An off-centre donor in a parabolic wire

The confinement has ω_x = 2 and ω_y = 2. In effective atomic units and without spin, H = ½p² + 2(x − 1)² + 2y² − 1/r. Enclose E, the lowest level with even parity under y → −y and even parity under z → −z, in the 3D continuum.

Bounds, including intermediate ones, are rounded outwards (lower ones down, upper ones up), and each ε up to which W ≥ 0 is proved is rounded down. Gaps and percentages come from the printed numbers.

Expanded, H = H₀ − 1/r with H₀ = ½p² + 2ρ² − 4x + 2, where ρ² = x² + y². Its normal modes have Ω = 2 along x; Ω = 2 along y, and motion along z is free. So its spectrum in the sector starts at E₀ = 2.

Dropping the harmonic terms leaves the Coulomb level n = 1, so E ≥ −1/2. Giving 0.285p² to the attraction puts its level n = 1 at −0.5/0.57. Then H₀ − 0.285p² starts at 2·√0.43 ≥ 1.3114. Together, E ≥ 0.4342. From above, the trial function e^(−λr) with nℓ, abs(m) = 1s, 0 has ⟨H⟩ = 0.5λ² − λ + 2 + 4/λ², and λ = 2 gives E ≤ 3.

To prove E ≥ ε, show that H − ε has no negative eigenvalue. For a share t of the kinetic energy, write H − ε = [t(p² + λ²)/2 − 1/r] + W. The bracket is diagonal in the Sturmians, which are Coulomb functions with the common exponent λ and ⟨1/r⟩ = 1. Its entries are tλn − 1, with n = radial nodes + ℓ + 1, so only the first few are negative. If W ≥ 0, then W ≥ WP(PWP)⁻¹PW for any projector P (Aronszajn), and with P on a few Sturmians that leaves a finite matrix. For one function φ, with w = ⟨s, Wφ⟩ on each Sturmian s, the determinant changes sign, so that one negative eigenvalue is lifted, if ⟨φ, Wφ⟩ + Σw²/(tλn − 1) < 0. Sturmians left out of a table have w = 0.

Take t = 0.26, λ = 2.5 and ε = 0.9. Then H₀ − 0.13p² starts at 2·√0.74 ≥ 1.7204. That is at least ε + tλ²/2 = 1.7125, so W ≥ 0. For the single Sturmian φ with nℓ, abs(m) = 1s, 0,
  Wφ = [1.85/r − 2.025 + 2ρ² − 4x]φ.
The table has each operator's element between s and φ at λ = 1. By scaling, w is their sum with the weights −2.025/2.5 = −0.81, 2/2.5³ = 0.128 and −4/2.5² = −0.64, plus 1.85 for s = φ.
s (nℓ, abs(m)) | overlap | ρ² | x | w | tλn − 1 | w²/(tλn − 1)
1s, 0 | 1 | 2 | 0 | 1.296 | −0.35 | −4.799
2s, 0 | −√2/2 | −3√2 | 0 | 0.02970 | 0.3 | 0.0029
2p, 1 | 0 | 0 | −√2 | 0.9051 | 0.3 | 2.731
3s, 0 | 0 | 2√3 | 0 | 0.4434 | 0.95 | 0.2070
3p, 1 | 0 | 0 | √2/2 | −0.4525 | 0.95 | 0.2155
3d, 0 | 0 | −√6 | 0 | −0.3135 | 0.95 | 0.1035
4s, 0 | 0 | −1 | 0 | −0.1280 | 1.6 | 0.010
4d, 0 | 0 | 1 | 0 | 0.1280 | 1.6 | 0.010
The last column and ⟨φ, Wφ⟩ = 1.296 add up to −0.22 < 0. That lifts the bracket's only negative entry, so E ≥ 0.9.

A mixture φ = Σ c·s does better, at t = 0.21, λ = 2.5 and ε = 1.05. Then H₀ − 0.105p² starts at 2·√0.79 ≥ 1.7776. That covers ε + tλ²/2 = 1.70625. With ⟨X⟩ for ⟨s, Xφ⟩ at λ = 2.5,
  w = ⟨s, Wφ⟩ = 1.975·n·c − 2.175⟨1⟩ + 2⟨ρ²⟩ − 4⟨x⟩.
s (nℓ, abs(m)) | c | ⟨1⟩ | ⟨ρ²⟩ | ⟨x⟩ | w | tλn − 1 | w²/(tλn − 1)
1s, 0 | 20 | 8.849 | 3.375 | 1.358 | 21.57 | −0.475 | −979.5
2s, 0 | −3 | −8.05685 | −8.11858 | −2.88000 | 0.9565 | 0.05 | 18.30
2p, 1 | −6 | −4.8000 | −4.6080 | −5.9655 | 1.386 | 0.05 | 38.42
3s, 0 | 0 | 1.4697 | 8.1965 | 2.3515 | 3.790 | 0.575 | 24.98
3p, 1 | 0 | 2.4000 | 6.9120 | 4.1827 | −8.127 | 0.575 | 114.9
3d, 2 | 0 | 0 | 0 | 2.880 | −11.52 | 0.575 | 230.8
3d, 0 | 0 | 0 | −4.7981 | −1.6628 | −2.945 | 0.575 | 15.08
4s, 0 | 0 | 0 | −3.724 | −0.6788 | −4.733 | 1.1 | 20.36
4p, 1 | 0 | 0 | −4.372 | −0.7589 | −5.708 | 1.1 | 29.62
4d, 2 | 0 | 0 | 0 | −1.176 | 4.704 | 1.1 | 20.12
4d, 0 | 0 | 0 | 2.909 | 0.6788 | 3.103 | 1.1 | 8.753
4f, 1 | 0 | 0 | 2.380 | 0 | 4.760 | 1.1 | 20.60
5s, 0 | 0 | 0 | 0.6072 | 0 | 1.214 | 1.625 | 0.91
5p, 1 | 0 | 0 | 1.030 | 0 | 2.060 | 1.625 | 2.6
5d, 0 | 0 | 0 | −0.5080 | 0 | −1.016 | 1.625 | 0.64
5f, 1 | 0 | 0 | −0.8413 | 0 | −1.683 | 1.625 | 1.7
Here Σ cw = 420.2 and the last column sums to −431.7. Their total is negative, so E ≥ 1.05.

Now P takes all Sturmians with n ≤ N. The upper bound is Rayleigh–Ritz's in the same shells, with its own λ, and both are checked in interval arithmetic.
N | functions | λ | t | lower | upper | gap/binding | seconds, given λ
1 | 1 | 2.7 | 0.23 | 0.91 | 3.0 | 2.8 | 0.02
2 | 3 | 2.5 | 0.214 | 1.10 | 1.78 | 0.91 | 0.02
3 | 7 | 3 | 0.152 | 1.155 | 1.48 | 0.43 | 0.02
5 | 22 | 3 | 0.142 | 1.213 | 1.291 | 0.10 | 0.03
7 | 50 | 3 | 0.138 | 1.235 | 1.2579 | 0.031 | 0.05
10 | 125 | 4 | 0.083 | 1.2467 | 1.2507 | 0.0053 | 0.07
14 | 308 | 4 | 0.083 | 1.24909 | 1.24943 | 4.5e-4 | 0.3
17 | 525 | 4 | 0.083 | 1.249282 | 1.249347 | 8.7e-5 | 1
The binding energy obeys 0.750653 ≤ E₀ − E ≤ 0.750718, and relative gaps use its lower end. The earlier lower bounds fall short of the best upper one by 233% (free atom), 109% (shared kinetic energy), 47% (one-function projection) and 27% (mixture). For a host like GaAs (mass 0.067, permittivity 12.5) the energy unit is 11.7 meV, so this level lies about 8.78 meV below E₀.

Keeping only the lowest angular momenta, at N = 14 and the same λ, with t searched afresh:
max ℓ | its weight in ψ at N = 17 (uncertified) | lower | upper
0 | 0.5343 | 0.73 | 2.9
1 | 0.3345 | 1.09 | 1.66
2 | 0.0781 | 1.170 | 1.39
3 | 0.0362 | 1.204 | 1.306
4 | 0.0094 | 1.225 | 1.274

At N = 14 and λ = 4, a small t leaves more Sturmians with tλn < 1, and a large t makes W ≥ 0 fail sooner:
t | 1/(tλ) | W ≥ 0 is proved up to ε = | lower
0.008 | 31.3 | 1.9279 | none found
0.02 | 12.5 | 1.8198 | 1.217
0.05 | 5.00 | 1.5493 | 1.2483
0.083 | 3.01 | 1.2512 | 1.24909
0.16 | 1.56 | 0.5530 | 0.552

The best Ritz function's moments (uncertified), with the first trial's in brackets, are ⟨1/r⟩ ≈ 0.994 (2.00), ⟨x²⟩ ≈ 0.960 (0.250), ⟨y²⟩ ≈ 0.228 (0.250), ⟨z²⟩ ≈ 0.916 (0.250) and ⟨x⟩ ≈ 0.834 (0).

Other levels, bounded the same way:
sector | level | lower | upper | level − E ≥ | ≤
odd in y, even in z | 1 | 3.4222 | 3.4249 | 2.1728 | 2.1757

Varying the offset, which leaves E₀ the same:
offset | binding at least | at most
0.1 | 1.27330 | 1.27332
0.6 | 1.03986 | 1.03991
1 | 0.75065 | 0.75072
1.3 | 0.5819 | 0.5836